Sharing the kinetic energy among the terms of the potential −2/r^(3/2) − 0.5/r − 1/√r in two dimensions

In the continuum in two dimensions, H = −∇² + V(r) (ħ = 1, mass ½), with V(r) = −2/r^(3/2) − 0.5/r − 1/√r. Bound the lowest level E for |m| = 1, |m| = 2 and |m| = 4 by splitting H into three one-term problems. Errors, in brackets, are relative to the binding energy.

Bounds are rounded outwards (lower ones down, upper ones up), and the scaled levels ε are rounded down. Errors come from the printed numbers.

Give each term a share x of T = −∇². The lowest level of a sum is at least the sum of the lowest levels, which by scaling are 16ε/x³ for −2/r^(3/2), 0.25ε/x for −0.5/r and ε/x^(1/3) for −1/√r. Each ε is the level for coefficients of unit size. It depends on λ, where the centrifugal term is (λ² − ¼)/r². For −1/r, ε = −1/(1 + 2λ)². Validated node counts bound ε from below in the other cases. The best shares make ⟨T⟩ equal in the pieces' own ground states. Next, λ²/r² can have its own shares y, so that a piece's kinetic part is proportional to x(−d²/dr² − 1/(4r²)) + yλ²/r², and its own λ is λ√(y/x). The best y make the pieces agree on ⟨1/r²⟩ too. Moments are uncertified, as is a piece's slack, which is its energy in the true state minus its lowest level. Errors are measured from the middle of the true level's interval.

For |m| = 1, λ = 1, and the true level has −1.54140 < E < −1.54139, ⟨T⟩ ≈ 2.24 and ⟨1/r²⟩ ≈ 1.61. With ε = −0.0178006, −1/9 and −0.34284, equal shares give −7.690 − 0.083 − 0.494, or E ≥ −8.27 (437%), and ⟨T⟩ ≈ 69.2, 0.250 and 0.494. Shares 0.783, 0.111 and 0.106 give −0.5933 − 0.2503 − 0.7244, or E ≥ −1.568 (1.7%), with ⟨T⟩ ≈ 2.27, 2.25 and 2.28, and ⟨1/r²⟩ ≈ 1.70, 1.50 and 1.40. With both kinds of share:
term | x | y | own λ | ε | level | ⟨1/r²⟩ | share of slack
−2/r^(3/2) | 0.65 | 0.8353 | 1.1336 | −0.0100561 | −0.585881 | 1.62 | 30%
−0.5/r | 0.16 | 0.0918 | 0.75746 | −0.158107 | −0.247042 | 1.62 | 7%
−1/√r | 0.19 | 0.0729 | 0.61942 | −0.409598 | −0.712481 | 1.62 | 63%
This sums to E ≥ −1.5455 (0.27%), so y removes 85% of the error. The radial function r exp(−½r/b) has ⟨H⟩ ≈ 0.25/b² − 0.443113/b^(3/2) − 0.166667/b − 0.553892/√b. At b = 0.341 that is 2.1500 − 2.2253 − 0.4888 − 0.9485, so E ≤ −1.512 (1.9%). The radial function r exp(−½(r/b)^0.8) has ⟨H⟩ ≈ 0.0775449/b² − 0.187613/b^(3/2) − 0.0921456/b − 0.408214/√b. At b = 0.186 that is 2.24144 − 2.33880 − 0.49541 − 0.94652, so E ≤ −1.5392 (0.14%).

For |m| = 2, λ = 2, and the true level has −0.4933545 < E < −0.4933544, ⟨T⟩ ≈ 0.386 and ⟨1/r²⟩ ≈ 0.0783. With ε = −0.000628446, −0.04 and −0.248875, equal shares give −0.2715 − 0.0300 − 0.3589, or E ≥ −0.661 (34%), and ⟨T⟩ ≈ 2.44, 0.0900 and 0.359. Shares 0.527, 0.16 and 0.313 give −0.06870 − 0.06250 − 0.36655, or E ≥ −0.4978 (0.90%), with ⟨T⟩ ≈ 0.391, 0.391 and 0.390, and ⟨1/r²⟩ ≈ 0.0834, 0.0781 and 0.0745. With both kinds of share:
term | x | y | own λ | ε | level | ⟨1/r²⟩
−2/r^(3/2) | 0.32 | 0.572 | 2.6739 | −0.000138027 | −0.067396 | 0.0782
−0.5/r | 0.18 | 0.156 | 1.8619 | −0.0448144 | −0.062242 | 0.0786
−1/√r | 0.5 | 0.272 | 1.4751 | −0.288875 | −0.363960 | 0.0785
This sums to E ≥ −0.49360 (0.050%), so y removes 94% of the error. The radial function r² exp(−½(r/b)^0.94) has ⟨H⟩ ≈ 0.17639542/b² − 0.1498592/b^(3/2) − 0.0839696/b − 0.3991249/√b. At b = 0.677 that is 0.3848664 − 0.2690298 − 0.1240319 − 0.4850813, so E ≤ −0.493276 (0.016%).

For |m| = 4, λ = 4, and the true level has −0.2367912 < E < −0.2367911, ⟨T⟩ ≈ 0.122 and ⟨1/r²⟩ ≈ 0.00672. With ε = −0.0000155487, −1/81 and −0.170467, equal shares give −0.0067 − 0.0093 − 0.2459, or E ≥ −0.262 (11%), and ⟨T⟩ ≈ 0.0605, 0.0278 and 0.246. Shares 0.279, 0.159 and 0.562 give −0.011455 − 0.019411 − 0.206567, or E ≥ −0.23744 (0.27%), with ⟨T⟩ ≈ 0.123, 0.122 and 0.123, and ⟨1/r²⟩ ≈ 0.00708, 0.00678 and 0.00664. With both kinds of share:
term | x | y | own λ | ε | level | ⟨1/r²⟩
−2/r^(3/2) | 0.13 | 0.297 | 6.0460 | −0.00000153815 | −0.0112018 | 0.00668
−0.5/r | 0.14 | 0.162 | 4.3028 | −0.010838 | −0.0193536 | 0.00669
−1/√r | 0.73 | 0.541 | 3.4435 | −0.185709 | −0.2062491 | 0.00674
This sums to E ≥ −0.236805 (0.0058%), so y removes 98% of the error. The radial function r⁴ exp(−½(r/b)^1.1) has ⟨H⟩ ≈ 0.4481506/b² − 0.1193028/b^(3/2) − 0.07434692/b − 0.3807469/√b. At b = 1.92 that is 0.1215686 − 0.0448434 − 0.0387224 − 0.2747804, so E ≤ −0.236777 (0.0060%).